IMS localization for one electron and a row of nuclei

(a) One electron has H = −∇² − Σ2Zᵢ/rᵢ in Rydberg units, with fixed charges Z = (1, 2, 2, 1) on a line at x = (0, 8, 16, 20). Enclose its lowest energy E₀, without the nuclei's repulsion.
(b) As in (a), with x = (0, 12, 24, 30).
(c) As in (a), with x = (0, 32, 64, 80).

Bounds are rounded outwards (lower ones down, upper ones up), and each ramp's cost is rounded up. Percentage gaps come from the rounded numbers as printed.

(a) Sharing the kinetic energy in proportion to the charges gives the united atom's energy. The united atom gives E₀ ≥ −(1 + 2 + 2 + 1)² = −36. To use the distances, write H = ΣJHJ − Σ|∇J|² for cut-offs J on overlapping slabs, with ΣJ² = 1. A cosine ramp of width w costs π²/(4w²) < 5/(2w²), and a slab pays for its narrower ramp. With the kinetic energy a slab's own nucleus gives at least −Z², and each other one at least −2Z over its distance from the slab.

With the ramps on [11/2, 7], [12, 27/2] and [17, 37/2], the slabs give
  around x = 0: −1 − 4 − 4/9 − 2/13 − 10/9 = −785/117 > −6.71
  around x = 8: −4 − 4/11 − 8/5 − 4/13 − 10/9 = −47506/6435 > −7.39
  around x = 16: −4 − 1/6 − 1 − 4/3 − 10/9 = −137/18 > −7.62
  around x = 20: −1 − 2/17 − 4/9 − 4 − 10/9 = −1021/153 > −6.68
and E₀ is at least the least of these.

The 1s state of charge Z has ⟨1/r⟩ = 1/R − (1/R + Z)e^(−2ZR) about a point at distance R. The 1s state at x = 16 gives E₀ ≤ −4 − 1/8 + 33e^(−64)/8 − 1/2 + 17e^(−32)/2 − 1/2 + 9e^(−16)/2 < −5.12.

So −7.62 ≤ E₀ ≤ −5.12, a gap of 49% of the upper bound's size.

(b) The united atom gives E₀ ≥ −(1 + 2 + 2 + 1)² = −36.

With the ramps on [9, 11], [18, 20] and [25, 27], the slabs give
  around x = 0: −1 − 4 − 4/13 − 2/19 − 5/8 = −11931/1976 > −6.04
  around x = 12: −4 − 2/9 − 1 − 1/5 − 5/8 = −2177/360 > −6.05
  around x = 24: −4 − 1/9 − 2/3 − 2/3 − 5/8 = −437/72 > −6.07
  around x = 30: −1 − 2/25 − 4/13 − 4 − 5/8 = −15633/2600 > −6.02
and E₀ is at least the least of these.

The 1s state at x = 24 gives E₀ ≤ −4 − 1/12 + 49e^(−96)/12 − 1/3 + 25e^(−48)/3 − 1/3 + 13e^(−24)/3 < −4.74.

So −6.07 ≤ E₀ ≤ −4.74, a gap of 28% of the upper bound's size.

(c) The united atom gives E₀ ≥ −(1 + 2 + 2 + 1)² = −36.

With the ramps on [22, 30], [48, 53] and [66, 71], the slabs give
  around x = 0: −1 − 2 − 2/17 − 1/25 − 5/128 > −3.20
  around x = 32: −4 − 1/11 − 4/11 − 2/27 − 1/10 = −13747/2970 > −4.63
  around x = 64: −4 − 1/24 − 1/4 − 2/9 − 1/10 = −1661/360 > −4.62
  around x = 80: −1 − 1/33 − 2/17 − 2 − 1/10 = −18221/5610 > −3.25
and E₀ is at least the least of these.

The 1s state at x = 64 gives E₀ ≤ −4 − 1/32 + 129e^(−256)/32 − 1/8 + 65e^(−128)/8 − 1/8 + 33e^(−64)/8 < −4.28.

So −4.63 ≤ E₀ ≤ −4.28, a gap of 8.2% of the upper bound's size.